Bose–Bose mixture on the simple cubic lattice at filling 3/4 + 1/4

Each site of the infinite simple cubic lattice holds any number of bosons a and b, with n = n_a + n_b. A site has 6 neighbours.
H = −Σ_⟨ij⟩ K_ij + Σ u_i, with K_ij = a_i†a_j + b_i†b_j + h.c. and u = 15n_a(n_a − 1) + 15n_b(n_b − 1) + 15n_a n_b.
Bound e, the lowest energy per site at mean density ⟨n_a⟩ = 3/4 and ⟨n_b⟩ = 1/4.

Bounds and percentage ranges are rounded outwards (lower ends down, upper ends up), and the tail's coefficients down. Gaps and other percentages come from the printed numbers.

Anderson's bound writes H as a sum of overlapping cluster Hamiltonians h, each at least its lowest level. A chemical potential handles the density: replacing u by v = u − 1.79n_a + 0.65n_b shifts e by −1.18. Each h conserves N = Σ n, so small N can be diagonalized (levels at or near the minimum are rounded down, to certified floors). For the tail of large N, h is bounded by a sum of one-site floors, since ±K_ij ≤ n_i + n_j, and minimizing over the composition gives u ≥ (45/4)n² − 15n. Of the coefficients of n_a and n_b, the lower is used for n.
A bond has h = −K₁₂ + (1/6)(v₁ + v₂). On |a, b⟩, |ab, 0⟩ (symmetrized) it is [−0.19, −2; −2, 2.31]. For N = 0…3 the lowest levels, with their (N_a, N_b), are 0, −1.2984 (1, 0), −1.2985 (1, 1), 0.211 (2, 1). For whole n the floor is 1.875n² − 3.7984n ≥ 2n − 4.0968 on each end, so h ≥ 2N − 8.1936, which is at least −0.1936 from N = 4 on. So e ≥ 1.18 + 3 × (−1.2985) ≥ −2.716.

For the star of bonds around a site, let h be 0.52u − 3.65n_a − 2.83n_b at the centre, plus the mean of 0.48u − 2.14n_a − 1.35n_b − 3K over its 6 neighbours. For N = 0…10 the lowest levels, with their (N_a, N_b), are 0, −4.056 (1, 0), −4.906 (2, 0), −5.579 (3, 0), −6.14 (3, 1), −6.544 (4, 1), −6.7723 (5, 1), −6.7725 (6, 1), −6.382 (6, 2), −5.765 (6, 3), −4.971 (6, 4), and none is below −4.004 from there to N = 15. For whole n the floor is 5.85n² − 14.45n ≥ 2n − 10.6 on the centre and 0.9n² − (617/300)n ≥ 2n − 677/150 on each of 6 tips, so h ≥ 2N − 37.68, which is at least −5.68 from N = 16 on. The stars add up to H with u replaced by u − 5.79n_a − 4.18n_b, so e ≥ 5.3875 − 6.7725 ≥ −1.385.

Trial states bound e from above. The best Gutzwiller product of one-site states that was found has probabilities P(0), P(1), … ≈ 0.112, 0.778, 0.108, 0.002, <0.001, … with |⟨a⟩| = 0.57 and |⟨b⟩| = 0.40. From its unrounded amplitudes, on-site energy 2.1335 and hopping −2.9023 give e ≤ −0.768. Products of clusters of 2 sites, holding 1/6 of the bonds, give −0.797. Those of 3 sites, holding 2/9 of the bonds, give −0.807.

In the table, a cluster's bonds first have equal weights within a class, each with its share of its ends. Then each u, n_a, n_b and bond gets its own weight. The chemical potential is optimized for every entry. Sectors up to the listed N are certified one by one, on symmetric states, which hold the lowest level by Perron–Frobenius. An asterisk means that the tail's floor is reached, so a higher N could do better. The stars worked out above go to a higher N than their row, and prove more. Gaps from the reweighted bounds to −0.807 are relative to T = 2.91, the size of the hopping energy in the cluster product.
clusters | sites | N ≤ | states in the largest sector | e ≥ (equal) | e ≥ (reweighted) | gap | seconds
bonds | 2 | 18 | 50 | −2.716 | −2.716 | 66% | 0.6
pairs of adjacent bonds | 3 | 7 | 78 | −2.182 | −2.132 | 46% | 0.3
4-rings | 4 | 8 | 177 | −1.901 | −1.901 | 38% | 0.3
stars | 7 | 14 | 11984 | −1.420* | −1.386* | 20% | 17

For the stars, leaving the weights of n or of u unoptimized gives −1.410 or −1.396. With all weights free, also making equivalent sites agree on every P(n) up to n = 4 gives −1.365. Thus −1.365 ≤ e ≤ −0.807, and the Gutzwiller bound is too high by 1.3% to 21% of T.

With the hopping scaled by s, using reweighted 4-rings:
s | e ≥ | Gutzwiller e ≤
1/4 | −0.114 | 0.000
1/2 | −0.468 | 0.000
3/4 | −1.073 | −0.177
5/4 | −2.898 | −1.590
3/2 | −4.011 | −2.560
2 | −6.454 | −4.774
As e is concave in s, the true hopping energy at s = 1 is at least (−6.454 + 0.807)/1 = −5.647 and at most (−0.807 + 0.114)/0.75 = −0.924.